One electron in LiHe₂⁶⁺, with neighbouring nuclei 1.2 bohr apart

Nuclei of charges 3, 2 and 2 are fixed at the corners of an equilateral triangle of side 1.2 bohr. In atomic units and in the continuum, an electron has h = −∇²/2 − Σ Zₖ/rₖ. Bound its lowest level E.

Final and intermediate bounds are rounded outwards (lower ones down, upper ones up), with their coefficients rounded in the safe direction. Gaps come from the printed bounds.

1. The united atom. With kinetic shares 3/7, 2/7, 2/7, h is an average of atoms of charge 7, so E ≥ −7²/2 = −24.5.

2. One function on each nucleus. With K = (κ² − ∇²)/2, each 1/rₖ is K/κ on e^(−κrₖ) and at most K/(2κ) on its K-orthogonal complement (Coulomb Sturmians). In K's inner product their normalized overlap is S = (1 + κd)e^(−κd) at distance d. So h's nth level is at least −κ²/2 if Σ Zₖ + λₙ ≤ 2κ, where λₙ is the nth largest eigenvalue of SₖₗZₗ.
At κ = 5.01, S is at most 0.0172 (d = 1.2), and λ₁ is at most the largest row sum with the weights 1, 0.053, 0.053:
nucleus 1: 3 + 0.212·0.0172 ≤ 3.004
nuclei 2 and 3: 2 + (3.106·0.0172)/0.053 ≤ 3.008
As 7 + 3.008 ≤ 2·5.01, E ≥ −5.01²/2 ≥ −12.551.

3. A ball around each nucleus. For any vector field F, −∇² ≥ div F − F². Take F outward, of size Z(1 − x²) with x = r/a, in disjoint balls of radius a, and zero outside. In a ball that leaves the potential −W, with W ≤ Z²(1 − x²)²/2 + 2Zx/a + Σ Zₖ/(dₖ − ax), summed over the other nuclei at distances dₖ. That sum is convex, so it lies below its chord. The resulting quartic is convex for x ≥ 0.6, and below that x² − x⁴/2 ≥ 0.82x². Outside the balls the attraction is harmonic, so it peaks on a surface, where it's below W. Hence E ≥ −max W.
Nucleus 1, a = 0.66: the chord runs from 4/1.2 ≤ 3.334 to 4/0.54 ≤ 7.408, so
W ≤ 7.834 + 13.17x − 9x² + 9x⁴/2 ≤ max(7.834 + 0.6·13.17 − 0.36·7.38, 16.504) = 16.504.
Nuclei 2 and 3, a = 0.54: the chord runs from 5/1.2 ≤ 4.167 to 5/0.66 ≤ 7.576, so
W ≤ 6.167 + 10.82x − 4x² + 2x⁴ ≤ max(6.167 + 0.6·10.82 − 0.36·3.28, 14.987) = 14.987.
So E ≥ −16.504.

4. A trial state. Put e^(−s) at nucleus 1, with s = 3r. Its kinetic energy is (1/2)·3², and its potential is 3·v(s), with v = 1/s − (1/s + 1)e^(−2s).
Charge 3 at the centre: v = 1.
Charge 4 at distance 1.2: s = 3.6 and v ≥ 0.27682.
So E ≤ (1/2)·3² − 3·(3 + 4·0.27682) ≤ −7.821.

Result: −12.551 ≤ E ≤ −7.821. Relative to the trial state's total binding, 7.821, the gaps are 213% (united atom), 60.5% (Sturmians) and 111% (balls). A Gaussian basis gives −8.078 (uncertified), 4.473 above the lower bound and 0.257 below the upper. The nuclei repel by 16/1.2 ≥ 13.333, so the total is at least 0.782, above the −9/2 of separated nuclei.

Second case. Nuclei of charges 3, 2 and 2 are fixed at the corners of an equilateral triangle of side 2 bohr.

1. The united atom. As in the last case.

2. A ball around each nucleus.
Nucleus 1, a = 1.1: the chord runs from 4/2 = 2 to 4/0.9 ≤ 4.445, so
W ≤ 6.5 + 7.900x − 9x² + 9x⁴/2 ≤ max(6.5 + 7.900²/(4·7.38), 9.9) = 9.9.
Nuclei 2 and 3, a = 0.9: the chord runs from 5/2 = 2.5 to 5/1.1 ≤ 4.546, so
W ≤ 4.5 + 6.491x − 4x² + 2x⁴ ≤ max(4.5 + 0.6·6.491 − 0.36·3.28, 8.991) = 8.991.
So E ≥ −9.9.

3. A trial state. Put e^(−s) at nucleus 1, with s = 3r. Its kinetic energy is (1/2)·3², and its potential is 3·v(s), with v = 1/s − (1/s + 1)e^(−2s).
Charge 3 at the centre: v = 1.
Charge 4 at distance 2: s = 6 and v ≥ 0.16665.
So E ≤ (1/2)·3² − 3·(3 + 4·0.16665) ≤ −6.499.

Result: −9.9 ≤ E ≤ −6.499. Relative to the trial state's total binding, 6.499, the gaps are 277% (united atom) and 52.3% (balls). The nuclei repel by 16/2 = 8, so the total is at least −1.9, above the −9/2 of separated nuclei.

Third case. Nuclei of charges 3, 2 and 2 are fixed at the corners of an equilateral triangle of side 3 bohr.

1. The united atom. As in the last case.

2. A ball around each nucleus.
Nucleus 1, a = 1.65: the chord runs from 4/3 ≤ 1.334 to 4/1.35 ≤ 2.963, so
W ≤ 5.834 + 5.266x − 9x² + 9x⁴/2 ≤ max(5.834 + 5.266²/(4·7.38), 6.6) ≤ 6.774.
Nuclei 2 and 3, a = 1.35: the chord runs from 5/3 ≤ 1.667 to 5/1.65 ≤ 3.031, so
W ≤ 3.667 + 4.327x − 4x² + 2x⁴ ≤ max(3.667 + 0.6·4.327 − 0.36·3.28, 5.994) = 5.994.
So E ≥ −6.774.

3. A trial state. Put e^(−s) at nucleus 1, with s = 3r. Its kinetic energy is (1/2)·3², and its potential is 3·v(s), with v = 1/s − (1/s + 1)e^(−2s).
Charge 3 at the centre: v = 1.
Charge 4 at distance 3: s = 9 and v ≥ 0.11111.
So E ≤ (1/2)·3² − 3·(3 + 4·0.11111) ≤ −5.833.

Result: −6.774 ≤ E ≤ −5.833. Relative to the trial state's total binding, 5.833, the gaps are 320% (united atom) and 16.1% (balls). The nuclei repel by 16/3 ≥ 5.333, so the total is at least −1.441, above the −9/2 of separated nuclei.